Necessary and sufficient conditions for the well r²/(1 + r²)³ to bind in two dimensions

In the continuum in two dimensions, H = −∇² − g v(r) (ħ = 1, mass ½), with v(r) = r²/(1 + r²)³. For angular momenta m = 1, 2, 3, 5, 6, 7 and 8, bound the coupling at which the first bound state appears.

Bounds and their coefficients are rounded outwards (lower bounds down, sufficient couplings up). The table of lower bounds and the errors come from the printed numbers.

With t = ln r and λ = m, a sector binds exactly when some w(t), which stands for the radial function, has ∫(w′² + λ²w²) dt < g∫q w² dt, where q = r²v. Hölder's inequality and the sharp Sobolev inequality on the line then require g^p I(p) ≥ C(2λ)^(2p−1), with I(p) = ∫q^p dt and C = p^p Γ(p)²/((p − 1)^(p−1) Γ(2p)) (Glaser–Martin–Grosse–Thirring). p = 1 is Bargmann's condition.

I(1) = ∫ r³/(1 + r²)³ dr = 1/4 = 0.25, so g ≥ 8λ
I(5/4) = ∫ r⁴/(1 + r²)^(15/4) dr ≈ 0.136211, so g ≥ 12.705λ^(6/5)
I(3/2) = ∫ r⁵/(1 + r²)^(9/2) dr = 8/105 ≈ 0.0761905, so g ≥ 14.209λ^(4/3)
I(2) = ∫ r⁷/(1 + r²)⁶ dr = 1/40 = 0.025, so g ≥ 14.605λ^(3/2)
I(3) = ∫ r¹¹/(1 + r²)⁹ dr = 1/336 ≈ 0.00297619, so g ≥ 13.424λ^(5/3)
I(4) = ∫ r¹⁵/(1 + r²)¹² dr = 1/2640 ≈ 0.000378788, so g ≥ 12.299λ^(7/4)
I(6) = ∫ r²³/(1 + r²)¹⁸ dr = 1/148512 ≈ 6.73346×10⁻⁶, so g ≥ 10.857λ^(11/6)
p → ∞ is Hardy's bound. q peaks at r ≈ 1.41, where dq/dr = −2r³(r² − 2)/(1 + r²)⁴ vanishes, and q ≤ 4/27 gives g ≥ 27λ²/4.

The resulting lower bounds on g are:
m | p = 1 | 5/4 | 3/2 | 2 | 3 | 4 | 6 | ∞
1 | 8.00 | 12.7 | 14.20 | 14.605 | 13.4 | 12.2 | 10.8 | 6.75
2 | 16.0 | 29.1 | 35.8 | 41.3 | 42.61 | 41.3 | 38.6 | 27.0
3 | 24.0 | 47.4 | 61.4 | 75.8 | 83.76 | 84.10 | 81.3 | 60.7
5 | 40.0 | 87.6 | 121 | 163 | 196 | 205.6 | 207.56 | 168
6 | 48.0 | 109 | 154 | 214 | 265 | 282.9 | 289.94 | 243
7 | 56.0 | 131 | 190 | 270 | 343 | 370 | 384.64 | 330
8 | 64.0 | 154 | 227 | 330 | 429 | 468 | 491.3 | 432

Any trial w gives a sufficient coupling, the left side's integral over the right's. Calogero's has a kink at r = R, and the Sobolev optimizers are smooth.
m = 1: min(r/R, R/r) with R = 1.5 gives 2/0.10808, or 18.6. sech(ln(r/1.5)) gives (8/3)/0.181132, or 14.723.
m = 2: min(r/R, R/r)² with R = 1.4 gives 4/0.065583, or 61.0. sech²(ln(r/1.5)) gives (32/5)/0.149176, or 42.91.
m = 3: min(r/R, R/r)³ with R = 1.4 gives 6/0.046380, or 129.4. sech³(ln(r/1.5)) gives (384/35)/0.129706, or 84.59.
m = 5: min(r/R, R/r)⁵ with R = 1.4 gives 10/0.028896, or 347. sech⁵(ln(r/1.5)) gives (5120/231)/0.1062738, or 208.57.
m = 6: min(r/R, R/r)⁶ with R = 1.4 gives 12/0.024255, or 495. sech⁵(6 ln(r/1.4)/5) gives (2048/77)/0.0916016, or 290.36.
m = 7: min(r/R, R/r)⁷ with R = 1.4 gives 14/0.020884, or 671. sech⁵(7 ln(r/1.4)/5) gives (1024/33)/0.0802669, or 386.59.
m = 8: min(r/R, R/r)⁸ with R = 1.4 gives 16/0.018329, or 873. sech⁸(ln(r/1.4)) gives (524288/12155)/0.0870199, or 495.7.

A validated node count gives the true thresholds, and relative errors are measured from the middle of its interval. The table has them for the better upper bound and for the best finite p above. Its last columns share out the latter's loss, unless that is negligible, between the two inequalities, in the true state (uncertified).
m | between | upper bound's error | p | its error | Hölder's share | Sobolev's
1 | 14.6819 and 14.6820 | 0.28% | 2 | 0.52% | 69% | 31%
2 | 42.788 and 42.789 | 0.28% | 3 | 0.42% | 63% | 37%
3 | 84.365 and 84.366 | 0.27% | 4 | 0.31% | 60% | 40%
5 | 207.988 and 207.989 | 0.28% | 6 | 0.21% | 56% | 44%
6 | 290.042 and 290.043 | 0.11% | 6 | 0.035% | 69% | 31%
7 | 385.593 and 385.594 | 0.26% | 6 | 0.25% | 55% | 45%
8 | 494.64 and 494.65 | 0.21% | 6 | 0.68% | 54% | 46%